A random-field ferromagnet on the three-leg ladder, repeating every 24 sites

The infinite three-leg ladder consists of the integer points (x, y) with y = 0, 2 (type A) or 1 (type B), with metric R² = x² + y². Spins σ = ±1 have H = −Σ J σσ′ − Σ η σ, with bonds on the pairs at R² = 1. The couplings have period (8,0). A cell's sites are a (0,0), b (1,0), c (2,0), d (3,0), e (4,0), f (5,0), g (6,0), h (7,0), i (0,1), j (1,1), k (2,1), l (3,1), m (4,1), n (5,1), o (6,1), p (7,1), q (0,2), r (1,2), s (2,2), t (3,2), u (4,2), v (5,2), w (6,2), x (7,2). Two letters name a bond, which may cross into the next cell. Unless listed, J = 1 and η = 0.

Sample 1: η = −1 on e; η = 1 on v; η = −2 on j, k, q; η = 2 on a, d; η = −3 on c, m, p; η = 3 on h, i, s, t; η = −4 on n.
Sample 2: η = −1 on d, f, i, o, p; η = 1 on a, e, n, s, x; η = 2 on q; η = −3 on b, k; η = 3 on l, m, r.
Sample 3: η = −1 on a, u; η = 1 on c; η = −2 on k; η = 2 on v; η = −3 on q, s; η = 3 on p, t.
Sample 4: η = −1 on e, f, q; η = 1 on s, x; η = −2 on a, v; η = 2 on p, r; η = −3 on c, d, h, m; η = 3 on g, j, t; η = 4 on n.

Bound each sample's ground-state energy per cell, E₀, over all configurations of the infinite lattice.

Per cell, E = −S + 2W, where S is the sum of the strengths |J| and |η|, and W is that sum over the broken (positive) terms. A path of bonds between opposite fields, written [a…b], must break a bond or an end's field. If such paths are weighted so that those through each term add to at most its strength, their total weight is at most W. Those tried here repeat no letter and have at most 6 terms.

Sample 1 has S = 77. Its shortest candidates have 3 terms ([cd], [de], [hp], [ij], [ip], [iq], [ks], [nv]), and the best weights give W ≥ 8. Breaking cd, de, hp, ij, ip, iq, ks, nv in every cell would pay for these, but gives [abc] no break. Allowing up to 4, 5 terms (29, 90 candidates) gives 12, 13.
The certificate puts weight 1 on [cd], [de], [hp], [iq], [ij], [ip], [ks], [nv], [abc], [klt], [mut], [qrs], [hgop]. So E₀ ≥ −77 + 2·13 = −51.
Setting σ = +1 only on a, h, i, s, t breaks ab, gh, hp, ij, ip, iq, ks, lt, rs, tu, d, v (a single letter is a field), so W = 13 and E₀ = −51. The shortest paths proved 62% of W.

Sample 2 has S = 67. Its shortest candidates have 3 terms ([ab], [ai], [de], [dl], [ef], [fn], [iq], [kl], [ks], [no], [px]), and the best weights give W ≥ 8. Breaking ef, iq, kl, ks, px, a, d, n in every cell would pay for these, but gives [bjr] no break. Allowing up to 4, 5 terms (31, 100 candidates) gives 9, 11.
The certificate puts weight 1 on [ab], [ef], [ks], [kl], [no], [dem], [kjr], [bcdl], [bjiq], [ipxq], [powx]. So E₀ ≥ −67 + 2·11 = −45.
Setting σ = +1 on the whole cell breaks b, d, f, i, k, o, p, so W = 11 and E₀ = −45. The shortest paths proved 73% of W. A ground state can break terms with spare strength only at zero density, and here these are ah, ai, ck, fg, fn, gh, go, hp, lm, lt, mn, mu, nv, qr, rs, st, tu, uv, vw, l, m, r.

Sample 3 has S = 59. Its shortest candidates have 3 terms ([ck], [st], [tu], [uv]), and the best weights give W ≥ 3. Breaking ck, st, u in every cell would pay for these, but gives [abc] no break. Allowing up to 4, 5, 6 terms (12, 21, 63 candidates) gives 7, 7, 8.
The certificate puts weight 1 on [st], [uv], [ahp], [pxq], [piq], [cbjrs], [kcdlt], [klmut]. So E₀ ≥ −59 + 2·8 = −43.
Setting σ = −1 only on a, b, c, i, j, k, q, r, s breaks ah, cd, ip, kl, qx, st, c, u, so W = 8 and E₀ = −43. The shortest paths proved 38% of W. Strength is spare on ab, ai, de, ef, em, fg, fn, gh, go, ij, jk, ks, mn, no, nv, op, ow, qr, vw, wx, q, s, v.

Sample 4 has S = 78. Its shortest candidates have 3 terms ([fg], [fn], [gh], [hp], [mn], [nv], [qr], [qx]), and the best weights give W ≥ 6. Breaking gh, hp, mn, nv, f, q in every cell would pay for these, but gives [abj] no break. Allowing up to 4, 5 terms (30, 92 candidates) gives 13, 14.
The certificate puts weight 1 on [fg], [gh], [hp], [mn], [nv], [qr], [abj], [aip], [ckj], [efn], [mut], [mlt], [vwx], [dlks]. So E₀ ≥ −78 + 2·14 = −50.
Setting σ = −1 only on a, b, c, d, e, f, h, m, u, v breaks ai, bj, ck, dl, fg, fn, gh, hp, lm, mn, nv, tu, vw, q, so W = 14 and E₀ = −50. The shortest paths proved 43% of W.

All this took 0.1 s, with the cell's paths already listed.